Josephson-coupled rotors on a graph of five sites and five bonds

Each site has an angle θᵢ of period 2π, with Lᵢ = −i∂/∂θᵢ and θᵢⱼ = θᵢ − θⱼ. Enclose the lowest eigenvalue E₀ of
  (a) H = L₁² + L₂² + L₃² + L₄² + L₅² − 8 cos θ₁₂ − 8 cos θ₂₃ − 8 cos θ₂₄ − 40 cos θ₃₄ − 40 cos θ₄₅
  (b) H = 2L₁² + 2L₂² + L₃² + 2L₄² + 2L₅² − 20 cos θ₁₂ − 20 cos θ₂₃ − 30 cos θ₂₄ − 20 cos θ₃₄ − 20 cos θ₄₅
  (c) H = 2L₁² + L₂² + L₃² + L₄² + 2L₅² − 12 cos θ₁₂ − 16 cos θ₂₃ − 12 cos θ₂₄ − 16 cos θ₃₄ − 12 cos θ₄₅
  (d) H = 2L₁² + L₂² + 2L₃² + L₄² + 2L₅² − 16 cos θ₁₂ − 60 cos θ₂₃ − 60 cos θ₂₄ − 60 cos θ₃₄ − 16 cos θ₄₅

Bounds are rounded outwards (lower ones down, upper ones up). Percentages come from the rounded numbers as printed.

(a) For positive ψ, the least value of Hψ/ψ is a lower bound (Barta). Take ln ψ = cos θ₁₂ + (1/2) cos θ₂₃ + (1/2) cos θ₂₄ + (5/2) cos θ₃₄ + (5/2) cos θ₄₅. With aᵢⱼ for its coefficients and sᵢ = Σⱼ aᵢⱼ, Lᵢ²ψ/ψ = Σⱼ aᵢⱼ cos θᵢⱼ − (Σⱼ aᵢⱼ sin θᵢⱼ)², and by Cauchy–Schwarz the square is at most sᵢΣⱼ aᵢⱼ sin²θᵢⱼ. The sites have s = 1, 2, 3, 11/2, 5/2. For H = Σ CᵢLᵢ² − Σ Jᵢⱼ cos θᵢⱼ, a bond with cosine c then contributes at least −aᵢⱼ(Cᵢsᵢ + Cⱼsⱼ)(1 − c²) − [Jᵢⱼ − aᵢⱼ(Cᵢ + Cⱼ)]c:
  1–2: −3(1 − c²) − 6c ≥ −6, at c = 1
  2–3: −(5/2)(1 − c²) − 7c ≥ −7, at c = 1
  2–4: −(15/4)(1 − c²) − 7c ≥ −421/60, at c = 14/15
  3–4: −(85/4)(1 − c²) − 35c ≥ −2425/68, at c = 14/17
  4–5: −20(1 − c²) − 35c ≥ −565/16, at c = 7/8
Adding the minima, E₀ ≥ −90.9910.

For an upper bound, take cos⁴(θ₁₂/2) cos⁶(θ₂₃/2) cos¹²(θ₃₄/2) cos¹²(θ₄₅/2). These bonds form a tree, so their angles are independent. A power n has ⟨cos θ⟩ = n/(n + 1), and adds n²/(8n − 4) to ⟨L²⟩ at each end. A bond outside the tree has the product of these means along its path, as the sines average to 0. So ⟨H⟩ = 2·(4/7) + 2·(9/11) + 2·(36/23) + 2·(36/23) − 8·(4/5) − 8·(6/7) − 8·(6/7)·(12/13) − 40·(12/13) − 40·(12/13) ≤ −84.3928.

Hence −90.9910 ≤ E₀ ≤ −84.3928, a gap of 34% of the trial energy's height above the classical minimum (104 − 84.3928 = 19.6072).

(b) Take ln ψ = cos θ₁₂ + cos θ₂₃ + cos θ₂₄ + cos θ₃₄ + cos θ₄₅. The sites have s = 1, 3, 2, 3, 1. The bonds give
  1–2, 4–5: −8(1 − c²) − 16c ≥ −16, at c = 1
  2–3, 3–4: −8(1 − c²) − 17c ≥ −17, at c = 1
  2–4: −12(1 − c²) − 26c ≥ −26, at c = 1
Adding the minima, E₀ ≥ −92.

For an upper bound, take cos⁶(θ₁₂/2) cos¹⁰(θ₂₃/2) cos⁸(θ₂₄/2) cos⁶(θ₄₅/2). So ⟨H⟩ = 4·(9/11) + 3·(25/19) + 4·(16/15) + 4·(9/11) − 20·(6/7) − 20·(10/11) − 30·(8/9) − 20·(10/11)·(8/9) − 20·(6/7) ≤ −80.5363.

Hence −92 ≤ E₀ ≤ −80.5363, a gap of 39% of the trial energy's height above the classical minimum (110 − 80.5363 = 29.4637).

(c) Take ln ψ = cos θ₁₂ + cos θ₂₃ + cos θ₂₄ + cos θ₃₄ + cos θ₄₅. The sites have s = 1, 3, 2, 3, 1. The bonds give
  1–2, 4–5: −5(1 − c²) − 9c ≥ −181/20, at c = 9/10
  2–3, 3–4: −5(1 − c²) − 14c ≥ −14, at c = 1
  2–4: −6(1 − c²) − 10c ≥ −61/6, at c = 5/6
Adding the minima, E₀ ≥ −844/15 ≥ −56.2667.

For an upper bound, take cos⁴(θ₁₂/2) cos¹⁰(θ₂₃/2) cos¹⁰(θ₃₄/2) cos⁴(θ₄₅/2). So ⟨H⟩ = 3·(4/7) + 2·(25/19) + 2·(25/19) + 3·(4/7) − 12·(4/5) − 16·(10/11) − 12·(10/11)·(10/11) − 16·(10/11) − 12·(4/5) ≤ −49.5165.

Hence −56.2667 ≤ E₀ ≤ −49.5165, a gap of 37% of the trial energy's height above the classical minimum (68 − 49.5165 = 18.4835).

(d) Take ln ψ = cos θ₁₂ + 2 cos θ₂₃ + (5/2) cos θ₂₄ + 2 cos θ₃₄ + cos θ₄₅. The sites have s = 1, 11/2, 4, 11/2, 1. The bonds give
  1–2, 4–5: −(15/2)(1 − c²) − 13c ≥ −197/15, at c = 13/15
  2–3, 3–4: −27(1 − c²) − 54c ≥ −54, at c = 1
  2–4: −(55/2)(1 − c²) − 55c ≥ −55, at c = 1
Adding the minima, E₀ ≥ −2839/15 ≥ −189.2667.

For an upper bound, take cos⁶(θ₁₂/2) cos¹⁶(θ₂₃/2) cos²⁰(θ₂₄/2) cos⁶(θ₄₅/2). So ⟨H⟩ = 3·(9/11) + 3·(64/31) + 2·(100/39) + 3·(9/11) − 16·(6/7) − 60·(16/17) − 60·(20/21) − 60·(16/17)·(20/21) − 16·(6/7) ≤ −178.5926.

Hence −189.2667 ≤ E₀ ≤ −178.5926, a gap of 32% of the trial energy's height above the classical minimum (212 − 178.5926 = 33.4074).